Weighted Anderson clusters for the spin-½ Heisenberg diamond chain with bonds between its nodes

Each cell n ∈ ℤ has spins aₙ, bₙ and cₙ of length ½ (ħ = 1), and

H = Σₙ [aₙ·bₙ + aₙ·cₙ + bₙ·aₙ₊₁ + cₙ·aₙ₊₁ + 0.5 bₙ·cₙ + 1.5 aₙ·aₙ₊₁].

Bound the ground-state energy per cell, e, by sharing each coupling among its copies in a finite cluster, equally and then optimally.

Gaps come from the printed, rounded bounds.

If the translates of K add up to H, then e is at least K's lowest level. All bounds are verified and rounded outwards. On the consecutive sites a₁, b₁, c₁, a₂ (written a₁…a₂), equal shares give

K = a₁·b₁ + a₁·c₁ + b₁·a₂ + c₁·a₂ + (1/2) b₁·c₁ + (3/2) a₁·a₂.

For total spin 0, with a₁ + b₁ of length 0 or 1, the matrix is [[−3/2, 0], [0, −3/2]]. The sectors of K begin at −1.5 for total spin 0 (2 multiplets), −1 for 1 (3) and 1.5 for 2 (1). So e ≥ −1.5.

On a₁…a₃, equal shares give

K = (1/2) (a₁·b₁ + a₂·b₂ + a₁·c₁ + a₂·c₂ + b₁·a₂ + b₂·a₃ + c₁·a₂ + c₂·a₃) + (1/4) (b₁·c₁ + b₂·c₂) + (3/4) (a₁·a₂ + a₂·a₃).

The sectors of K begin at −1.3045 for total spin ½ (14 multiplets), −1.021 for 3/2 (14), −0.566 for 5/2 (6) and 1.5 for 7/2 (1). The lowest is a root of 64λ³ + 128λ² + 55λ − 4. So e ≥ −1.305.

The lowest multiplet has ⟨a₁·b₁⟩ = −0.49 and ⟨a₂·b₂⟩ = −0.30; ⟨a₁·c₁⟩ = −0.49 and ⟨a₂·c₂⟩ = −0.30; ⟨b₁·a₂⟩ = −0.30 and ⟨b₂·a₃⟩ = −0.49; ⟨c₁·a₂⟩ = −0.30 and ⟨c₂·a₃⟩ = −0.49. To first order, moving part of a positive coupling to a copy with a higher mean raises the level. Optimizing and rounding gives

K = 0.25 a₁·b₁ + 0.75 a₂·b₂ + 0.25 a₁·c₁ + 0.75 a₂·c₂ + 0.75 b₁·a₂ + 0.25 b₂·a₃ + 0.75 c₁·a₂ + 0.25 c₂·a₃ + 0.25 b₁·c₁ + 0.25 b₂·c₂ + 0.75 a₁·a₂ + 0.75 a₂·a₃.

The sectors of K begin at −1.125 for total spin ½, −1.125 for 3/2, −1.125 for 5/2 and 1.5 for 7/2. So e ≥ −1.125.

Matrix-product states of bond dimension χ give e ≤ −1.038 (χ = 2), −1.103 (χ = 4), −1.1181 (χ = 8) and −1.1184 (χ = 16 to 48). For 12 of the 28 clusters tried, picked by their results, the table has the lower bound with equal shares, that level's total spin, and the bound with optimized shares. A gap is the distance to −1.1184 as a fraction of |e| ≈ 1.1184.

cluster | spins | states | equal shares | total spin | gap | optimized | gap | time
a₁…a₂ | 4 | 16 | −1.5 | degenerate | 34% | −1.5 | 34% | 0.01 s
a₁…b₂ | 5 | 32 | −1.671 | ½ | 49% | −1.5 | 34% | 0.03 s
a₁…c₂ | 6 | 64 | −1.5 | 0 | 34% | −1.5 | 34% | 0.02 s
a₁…a₃ | 7 | 128 | −1.305 | ½ | 17% | −1.125 | 0.59% | 0.04 s
a₁…b₃ | 8 | 256 | −1.396 | 0 | 25% | −1.125 | 0.59% | 0.2 s
a₁…c₃ | 9 | 512 | −1.308 | ½ | 17% | −1.125 | 0.59% | 0.4 s
a₁…a₄ | 10 | 1024 | −1.243 | 1 | 11% | −1.12501 | 0.59% | 0.4 s
a₁…b₄ | 11 | 2048 | −1.297 | ½ | 16% | −1.12501 | 0.59% | 3 s
b₁…c₄ | 11 | 2048 | −1.288 | 3/2 | 15% | −1.12501 | 0.59% | 1 s
c₁…a₅ | 11 | 2048 | −1.297 | ½ | 16% | −1.12501 | 0.59% | 3 s
a₁…c₄ | 12 | 4096 | −1.236 | 1 | 11% | −1.12501 | 0.59% | 10 s
a₁…a₅ | 13 | 8192 | −1.212 | 3/2 | 8.4% | −1.1215 | 0.28% | 14 s

So −1.1215 ≤ e ≤ −1.1184. The lower bound comes from the row a₁…a₅, by a separate certificate that is not printed. Optimized, a₁…a₃ already beats the −1.212 of 13 spins with equal shares. On a₁…a₃ optimizing gains 0.180. With the rest kept equal, reweighting aₙ·bₙ, aₙ·cₙ, bₙ·aₙ₊₁ and cₙ·aₙ₊₁ alone recovers over 99.9% of the unrounded gain; bₙ·cₙ alone, under 0.1%; aₙ·aₙ₊₁ alone, under 0.1%.

On a₁…a₅, the rounded shares below, listed from left to right, prove e ≥ −1.1262. This cluster's −1.1215 in the table above uses the shares before rounding. At the optimum, some state of the lowest level gives all copies of a term one mean. The means are uncertified.

term | copies' means at equal shares | new shares | common mean at the optimum | trial state
aₙ·bₙ | −0.49, −0.34, −0.33, −0.30 | 0.08, 0.34, 0.32, 0.26 | −0.331 | −0.335
aₙ·cₙ | −0.49, −0.34, −0.33, −0.30 | 0.08, 0.34, 0.32, 0.26 | −0.331 | −0.335
bₙ·aₙ₊₁ | −0.30, −0.33, −0.34, −0.49 | 0.26, 0.32, 0.34, 0.08 | −0.331 | −0.335
cₙ·aₙ₊₁ | −0.30, −0.33, −0.34, −0.49 | 0.26, 0.32, 0.34, 0.08 | −0.331 | −0.335
bₙ·cₙ | 0.25, 0.25, 0.25, 0.25 | 0.09, 0.17, 0.16, 0.08 | 0.250 | 0.250
aₙ·aₙ₊₁ | 0.11, 0.06, 0.06, 0.11 | 0.25, 0.5, 0.5, 0.25 | 0.052 | 0.064

Periodic rings have the uncertified energies per cell −1.1173 for 3 cells (above [−1.1215, −1.1184]), −1.1250 for 4 (below) and −1.118362 for 5 (above).